The order of the levels of a linear potential with a Yukawa centre

In the continuum in three dimensions, H = −∇² + V(r) (ħ = 1, mass ½), with V(r) = r − 4e^(−2r)/r. A level's label starts with its number of radial nodes plus one. In what order do the lowest levels come, and how short a proof does each step have?

Bounds are rounded outwards (lower ones down, upper ones up), and each staircase's heights away from the curve that it bounds, sometimes with an extra margin. Gaps between levels come from the printed numbers.

At a fixed energy ε, w = √r times the radial function obeys w″ = Qw in the variable ln r, with Q = (ℓ + ½)² + r²(V − ε). By Sturm's theorem its zeros count the sector's levels below ε, and raising Q can only remove zeros. So a staircase above Q can prove that one level is below ε, and a staircase below Q that the next is above. The table lists consecutive levels from a validated integration, with the running number of states, not counting spin. It then gives the uncertified kinetic energy, the gap to the next level, between the middles of their intervals and relative to the lower one's kinetic energy, a separating ε, and the fewest steps found for the two staircases, with at most 60 each and round radii.

level | E between | states | ⟨T⟩ | gap | ε | steps
1s | 1.066 and 1.067 | 1 | 2.68 | 81% | 2.2 | 6 + 2
1p | 3.242 and 3.243 | 4 | 1.28 | 18% | 3.31 | 37 + 32
2s | 3.478 and 3.479 | 5 | 1.84 | 40% | 4 | 13 + 6
1d | 4.221 and 4.222 | 10 | 1.46 | 37% | 4.4 | 13 + 10
2p | 4.765 and 4.766 | 13 | 1.76 | 16% | 4.96 | 24 + 17
1f | 5.0429 and 5.0430 | 20 | 1.70 | 0.66% | – | none found
3s | 5.0542 and 5.0543 | 21 | 2.17 | 25% | 5.4 | 25 + 17
2d | 5.595 and 5.596 | 26 | 1.92 | 10% | 5.73 | 30 + 22
1g | 5.791 and 5.792 | 35 | 1.94 | – | – | –

Three of these pairs of staircases are written out below. On a step of height ±k², let a be k times its length in ln r. Then y = w′/w becomes k(y + k tanh a)/(k + y tanh a) for +k², and k(y − k tan a)/(k + y tan a) for −k². A finite first step starts w at y = k, and the last step adds a zero if it's entered with y < −k. A wall is an infinitely high step, which starts w at zero or ends the count. Each row gives the radius where a step ends, its height (proved in interval arithmetic), a, the new y and the zeros so far. The proof itself uses unrounded a and y.

For 2s < 4, Q = 0.25 − 4r² + r³ − 4r e^(−2r), and a staircase above Q must give at least two zeros:
r | height | a | y | zeros
0.075 | 0.26 | – | 0.5099 | 0
0.15 | −0.03 | 0.1201 | 0.3609 | 0
0.24 | −0.28 | 0.2487 | 0.1930 | 0
0.35 | −0.56 | 0.2823 | −0.02237 | 0
0.5 | −0.89 | 0.3365 | −0.3553 | 0
0.69 | −1.36 | 0.3756 | −0.9265 | 0
1.7 | −2.02 | 1.282 | 4.790 | 1
2.15 | −6.62 | 0.6042 | 1.319 | 1
3.1 | −8.41 | 1.061 | −2.134 | 1
3.6 | −4.94 | 0.3324 | −4.339 | 1
4.2 | 3.78 | 0.2997 | −10.77 | 1
5.6 | 50.43 | 2.043 | 8.369 | 2
∞ | wall | – | – | 2

For 1d > 4, Q = 6.25 − 4r² + r³ − 4r e^(−2r), and a staircase below Q must give no zeros:
r | height | a | y | zeros
1.2 | 1.78 | – | 1.334 | 0
1.6 | −0.16 | 0.1151 | 0.9296 | 0
2 | −1.9 | 0.3076 | 0.4049 | 0
3.7 | −3.29 | 1.116 | −2.268 | 0
4.6 | 2.13 | 0.3178 | −3.484 | 0
∞ | 18.94 | – | k ≈ 4.352 | 0

For 1d < 4.4, Q = 6.25 − 4.4r² + r³ − 4r e^(−2r), and a staircase above Q must give at least one zero:
r | height | a | y | zeros
1 | 6.26 | – | 2.502 | 0
1.4 | 2.31 | 0.5114 | 1.812 | 0
1.7 | 0.03 | 0.03363 | 1.345 | 0
1.95 | −1.77 | 0.1825 | 0.9266 | 0
2.2 | −3.22 | 0.2165 | 0.4778 | 0
2.5 | −4.5 | 0.2712 | −0.1054 | 0
3.3 | −5.69 | 0.6623 | −2.035 | 0
3.6 | −4.12 | 0.1766 | −2.920 | 0
4 | −0.15 | 0.04081 | −4.242 | 0
4.4 | 6.25 | 0.2383 | −6.064 | 0
5 | 21.25 | 0.5893 | −11.94 | 0
6.5 | 94.98 | 2.557 | 10.98 | 1
∞ | wall | – | – | 1

For 2p > 4.4, Q = 2.25 − 4.4r² + r³ − 4r e^(−2r), and a staircase below Q must give at most one zero:
r | height | a | y | zeros
0.45 | 0.7 | – | 0.8367 | 0
0.71 | −0.3 | 0.2498 | 0.5015 | 0
0.92 | −1.3 | 0.2954 | 0.1363 | 0
1.2 | −2.8 | 0.4446 | −0.6362 | 0
1.45 | −4.3 | 0.3924 | −1.712 | 0
1.75 | −6.1 | 0.4645 | −4.518 | 0
3.9 | −10.5 | 2.597 | −1.384 | 1
4.5 | −5.4 | 0.3325 | −2.753 | 1
5.3 | 4.2 | 0.3353 | −3.697 | 1
∞ | 27.5 | – | k ≈ 5.244 | 1

For 2p < 4.96, Q = 2.25 − 4.96r² + r³ − 4r e^(−2r), and a staircase above Q must give at least two zeros:
r | height | a | y | zeros
0.295 | 2.3 | – | 1.517 | 0
0.48 | 1.2 | 0.5333 | 1.224 | 0
0.66 | 0.5 | 0.2252 | 0.9981 | 0
0.79 | −0.3 | 0.09848 | 0.8000 | 0
0.9 | −1 | 0.1304 | 0.6054 | 0
1 | −1.6 | 0.1333 | 0.4095 | 0
1.1 | −2.2 | 0.1414 | 0.1909 | 0
1.2 | −2.9 | 0.1482 | −0.06223 | 0
1.3 | −3.5 | 0.1497 | −0.3462 | 0
1.45 | −4.3 | 0.2264 | −0.8569 | 0
1.6 | −5.4 | 0.2288 | −1.529 | 0
1.8 | −6.6 | 0.3026 | −2.863 | 0
2.55 | −8.1 | 0.9913 | 13.42 | 1
2.9 | −13.4 | 0.4708 | 4.033 | 1
3.7 | −15 | 0.9435 | −0.5377 | 1
4 | −13.1 | 0.2822 | −1.658 | 1
4.2 | −11.1 | 0.1626 | −2.401 | 1
4.5 | −7 | 0.1825 | −3.470 | 1
4.8 | −1.4 | 0.07636 | −4.591 | 1
5.1 | 5.9 | 0.1473 | −5.854 | 1
5.5 | 18.6 | 0.3256 | −7.849 | 1
6.1 | 44.7 | 0.6923 | −12.96 | 1
7.5 | 145.2 | 2.490 | 17.65 | 2
∞ | wall | – | – | 2

For 1f > 4.96, Q = 12.25 − 4.96r² + r³ − 4r e^(−2r), and a staircase below Q must give no zeros:
r | height | a | y | zeros
1.35 | 5.3 | – | 2.302 | 0
1.65 | 2.99 | 0.3470 | 1.994 | 0
1.85 | 1.42 | 0.1363 | 1.757 | 0
2.05 | −0.12 | 0.03556 | 1.478 | 0
2.2 | −1.22 | 0.07800 | 1.260 | 0
2.35 | −2.25 | 0.09894 | 1.025 | 0
2.5 | −3.2 | 0.1107 | 0.7771 | 0
2.7 | −4.28 | 0.1592 | 0.4196 | 0
2.9 | −5.11 | 0.1615 | 0.04969 | 0
3.8 | −5.85 | 0.6537 | −1.775 | 0
4.1 | −4.51 | 0.1614 | −2.455 | 0
4.4 | −2.22 | 0.1052 | −3.163 | 0
4.7 | 1.4 | 0.07804 | −3.878 | 0
5 | 6.5 | 0.1578 | −4.566 | 0
5.4 | 13.24 | 0.2800 | −5.435 | 0
6.1 | 25.07 | 0.6103 | −6.621 | 0
∞ | 54.66 | – | k ≈ 7.393 | 0